Is there a complete gap above band 4 of a body-centred tetragonal lattice with space group I4₁/amd?

An atom in the infinite continuum has H = −∇² + V with

V = 1.5 (cos x cos z − sin y sin z) − 2.5 cos x sin y sin 2z.

The coordinates are the phases bᵢ·r of the conventional cell's reciprocal basis, so ∇² = ∂x² + ∂y² + 0.25∂z², with energies in units of ħ²b₁²/2m. Reciprocal vectors G = (h, j, l) have integer entries with h + j + l even, and |G|² = h² + j² + 0.25l². Bound Δ = min E₅(k) − max E₄(k), over the whole Brillouin zone of the primitive cell.

Bounds are rounded outwards (lower ones down, upper ones up), and squared distances are rounded up. Percentages and bounds on Δ come from the printed numbers, unless marked “before rounding” or “by slope”.

Term by term V ≥ −(1.5×2 + 2.5×1) = −5.5, and subdividing the cell proves V ≥ v = −2.73. Treated as separate oscillators (uncertified), the wells give Δ ≈ 1.7.

well at (in units of π) | per primitive cell | V | curvatures κ | quanta √(2κ) | lowest level
(0, 1/2, 0.32) | 4 | −2.73 | 1.46, 2.39, 3.54 | 1.71, 2.19, 2.66 | 0.55

Symmetry and time reversal leave 1/16 of the zone, a polyhedron with corners Γ = (0, 0, 0), (0, 0, 1), (5/8, 0, 0), (3/8, 0, 1), (1/2, 1/2, 0), (5/8, 3/8, 0), (3/8, 3/8, 1) and (1/2, 1/2, 1/2), where |k|² ≤ 9/16. Plane waves up to a cutoff give upper bounds. On the rest H(k) ≥ d(G) = (|G| − |k|max)² − 2.73. If every d exceeds 0.8, subtracting Σ V|G⟩⟨G|V/(d − 0.8) over them (Schur) gives a lower matrix, whose levels below 0.8 are lower bounds at every k. Where a coarse search puts the edges, the two matrices give:

G² up to | waves | least d | E₄ at (0, 0, 1/2) | E₅ at (1/4, 1/4, 0)
3.25 | 31 | (√4 − 0.750)² − 2.73 ≈ −1.2 | ≤ 0.379, no lower bound | ≤ 0.502, no lower bound
6 | 69 | (√7.25 − 0.750)² − 2.73 ≈ 1.0 | [−0.756, 0.265] | [−0.434, 0.422]
10 | 131 | (√11 − 0.750)² − 2.73 ≈ 3.9 | [0.222, 0.236] | [0.4011, 0.4058]
16 | 265 | (√17 − 0.750)² − 2.73 ≈ 8.6 | [0.23102, 0.23126] | [0.40410, 0.40428]

With 265 waves, the symmetry points and corners show that Δ ≤ 0.535 − 0.222 = 0.313:

k | levels for V = 0 | lower bands, roughly | E₄ | E₅
Γ | 0, 1 (×2), 5/4 (×8) | −0.64, −0.10, 0.20 | [0.203, 0.204] | [0.632, 0.633]
(0, 0, 1) | 1/4 (×2), 1 (×4) | −0.45, −0.45, 0.22 | [0.214, 0.216] | [0.534, 0.535]
(1/2, 0, 1/2) | 5/16 (×2), 13/16 (×2), 21/16 (×4) | −0.48, −0.25, −0.10 | [0.210, 0.212] | [0.611, 0.612]
(1/2, 1/2, 0) | 1/2 (×2), 3/4 (×4) | −0.27, −0.27, −0.13 | [−0.127, −0.125] | [0.573, 0.574]
(1/2, 1/2, 1/2) | 9/16 (×4), 17/16 (×4) | −0.27, −0.27, −0.13 | [−0.129, −0.127] | [0.587, 0.589]
(5/8, 0, 0) | 0.39 (×3), 1.14 (×2) | −0.45, −0.32, −0.10 | [0.222, 0.223] | [0.586, 0.587]
(5/8, 3/8, 0) | 17/32 (×4), 33/32 (×2) | −0.31, −0.31, −0.08 | [−0.083, −0.081] | [0.624, 0.625]

In between, use that H(k) − |k|² is affine in k. Cut the domain into five cells and freeze the four lowest states of each centre. Their top Ritz value is at least E₄ and convex in k, so the corners prove E₄ ≤ 0.755:

corners | top Ritz value there
Γ, (0, 0, 1), (3/8, 0, 1), (3/8, 3/8, 1) | 0.541, 0.327, 0.320, 0.080
Γ, (1/2, 1/2, 0), (5/8, 3/8, 0), (1/2, 1/2, 1/2) | 0.755, −0.091, −0.018, −0.037
Γ, (5/8, 0, 0), (3/8, 0, 1), (3/8, 3/8, 1) | 0.523, 0.464, 0.340, 0.186
Γ, (5/8, 0, 0), (3/8, 3/8, 1), (1/2, 1/2, 1/2) | 0.621, 0.464, 0.102, −0.035
Γ, (5/8, 0, 0), (5/8, 3/8, 0), (1/2, 1/2, 1/2) | 0.679, 0.383, −0.020, 0.056

For E₅, cut the domain afresh, and in each cell add to the lower matrix a large multiple of the projector on the centre's four lowest states. That has rank four, so the least eigenvalue μ is still at most E₅. For any point c, μ − |k − c|² is concave in k, so its least value at the corners bounds the whole cell. With rounded entries this gives E₅ ≥ 0.256:

corners | μ there | c | squared distance to c | least difference
Γ, (0, 0, 1), (3/8, 0, 1), (3/8, 3/8, 1) | 0.408, 0.442, 0.537, 0.525 | (0.13, 0.13, 0.43) | 0.081, 0.116, 0.159, 0.202 | 0.323
Γ, (1/2, 1/2, 0), (5/8, 3/8, 0), (1/2, 1/2, 1/2) | 0.334, 0.555, 0.576, 0.513 | (0.17, 0.17, 0.17) | 0.066, 0.226, 0.257, 0.246 | 0.267
Γ, (5/8, 0, 0), (3/8, 0, 1), (3/8, 3/8, 1) | 0.385, 0.482, 0.547, 0.464 | (0.23, 0.13, 0.35) | 0.101, 0.204, 0.144, 0.187 | 0.277
Γ, (5/8, 0, 0), (3/8, 3/8, 1), (1/2, 1/2, 1/2) | 0.347, 0.442, 0.499, 0.526 | (0.24, 0.1, 0.26) | 0.085, 0.176, 0.231, 0.242 | 0.262
Γ, (5/8, 0, 0), (5/8, 3/8, 0), (1/2, 1/2, 1/2) | 0.362, 0.476, 0.604, 0.445 | (0.22, 0.21, 0.21) | 0.104, 0.220, 0.203, 0.184 | 0.256

Conversely, E₄ ≥ 0.23124 at (0, 0, 9/16) and E₅ ≤ 0.40249 at (15/64, 15/64, 1/64), both found by the bisection below, so Δ ≤ 0.17125. The slack is the distance to that, as a share of its size. Now bisect the worst cell repeatedly, each half keeping its parent's bound if that is better. Here the corner values and distances aren't rounded. For comparison, the last column uses only that √(E + 2.73) has slope at most 1 in k, with at least as many cells.

cells | max E₄ ≤ | min E₅ ≥ | Δ ≥ | slack | time | Δ ≥, by slope
5 + 5 | 0.755 | 0.260 | −0.495 | 389% | 0.2 s | −3.145
8 + 8 | 0.621 | 0.281 | −0.340 | 299% | 0.4 s | −2.810
40 + 40 | 0.341 | 0.381 | 0.040 | 77% | 2.6 s | −1.419
200 + 200 | 0.252 | 0.401 | 0.149 | 13% | 14 s | −0.678
800 + 200 | 0.23154 | 0.40193 | 0.17039 | 0.50% | 22 s | −0.297

So 0.17039 ≤ Δ ≤ 0.17125, and the gap is complete. Before rounding, the cutoff's uncertainty in the two levels behind the upper bound makes up 48% of this interval. Discarding the cells whose bounds rule them out puts the minimum within 0.28 of (15/64, 15/64, 1/64), up to symmetry. The symmetry points and corners alone overestimate Δ by at least 0.534 − 0.223 − 0.1713 = 0.1397. The oscillator estimate is about 9.9 to 10 times the gap.

The same proof at other depths gives:

V scaled by | max E₄ | min E₅ | Δ
0.25 | [1.062, 1.078] | [0.821, 0.842] | [−0.257, −0.220]
0.5 | [0.821, 0.855] | [0.747, 0.768] | [−0.108, −0.053]
0.75 | [0.550, 0.574] | [0.589, 0.590] | [0.015, 0.040]
1 | [0.23124, 0.23154] | [0.40193, 0.40249] | [0.17039, 0.17125]

The gap opens between 0.5 and 0.75 times this depth.